Inner projections for two charged anyons with statistics parameter 1/3 in a trap

Two anyons in a plane gain the phase exp(iπα), α = 1/3, on exchange, and their wavefunction vanishes at contact. They have H = ½(p₁² + p₂² + r₁² + r₂²) + V in oscillator units, with V = 2/r at distance r. E is the third level with relative angular momentum α and an unexcited centre of mass.

Bounds are rounded outwards (lower ones down, upper ones up). Gaps come from the printed numbers.

Write the state as f(r) times the free r^(1/3) exp(−r²/4). On f, H = 7/3 + K + V, and means ⟨…⟩ have the weight r^(5/3) exp(−r²/2). Here Krᵏ = k rᵏ − k(k + 2/3) rᵏ⁻², so Kr = −(5/3)/r + r, Kr² = −16/3 + 2r², Kr³ = −11r + 3r³ and Kr⁴ = −(56/3)r² + 4r⁴. Its levels are 0, 2, 4, 6, 8, … ⟨Krᵏ⟩ = 0 and ⟨r⟩ = μ = √2 Γ(11/6)/Γ(4/3) ≈ 1.489719 give ⟨r⁻¹⟩ = (3/5)μ, ⟨r²⟩ = 8/3, ⟨r³⟩ = (11/3)μ, ⟨r⁴⟩ = 112/9, ⟨r⁵⟩ = (187/9)μ, ⟨r⁶⟩ = 2240/27, ⟨r⁷⟩ = (4301/27)μ, ⟨r⁸⟩ = 58240/81 and ⟨r⁹⟩ = (124729/81)μ.

Schwarz's inequality gives V ≥ |g⟩⟨g|/⟨g²/V⟩ for any g. Choosing g = (K − ε)f makes this weaker repulsion solvable: it lifts as many of K's levels above ε as the quadratic form G = ⟨fg⟩ + ⟨g²/V⟩ has negative directions. Try f = 1 − (3/4)r² + (9/112)r⁴, with Kf = 4 − 3r² + (9/28)r⁴ and 1/V = r/2:
⟨f²⟩ = ⟨1 − (3/2)r² + (81/112)r⁴ − (27/224)r⁶ + (81/12544)r⁸⟩ = 1 − 4 + 9 − 10 + 65/14 = 9/14
⟨rf²⟩ = ⟨r − (3/2)r³ + (81/112)r⁵ − (27/224)r⁷ + (81/12544)r⁹⟩ = μ − (11/2)μ + (1683/112)μ − (4301/224)μ + (124729/12544)μ = (15921/12544)μ.
So G ≈ 0.945385(ε − 4)² − 0.642857(ε − 4), negative from 4.000 to 4.680. Hence E − 7/3 ≥ 4.679.

At ε = 5.154, one of three levels must be lifted:
f = 1 + 0.301r + 0.62r² − 1.3r³ + 0.336r⁴
g ≈ −0.501667/r − 8.46067 + 13.0496r − 8.22748r² + 2.8002r³ − 0.387744r⁴ (used unrounded)
⟨fg⟩ ≈ −1.94593
⟨g²/V⟩ ≈ 1.94534.
G ≈ −0.00059 < 0, so E − 7/3 ≥ 5.154. Bazley's projection on 3, 4, 8, 16 and 32 of K's eigenfunctions gives 4.921, 5.050, 5.135, 5.162 and 5.173.

Building f from the first n of 1, r, r², …, with Rayleigh–Ritz in the same, encloses E − 7/3. Gaps are relative to V's shift of this level, about 1.19.
n | lower | upper | gap | time
6 | 5.185238 | 5.185269 | 0.0026% | 30 ms
8 | 5.1852648977 | 5.1852649007 | 2.5×10⁻⁷% | 30 ms
So 7.5185982310 ≤ E ≤ 7.5185982341.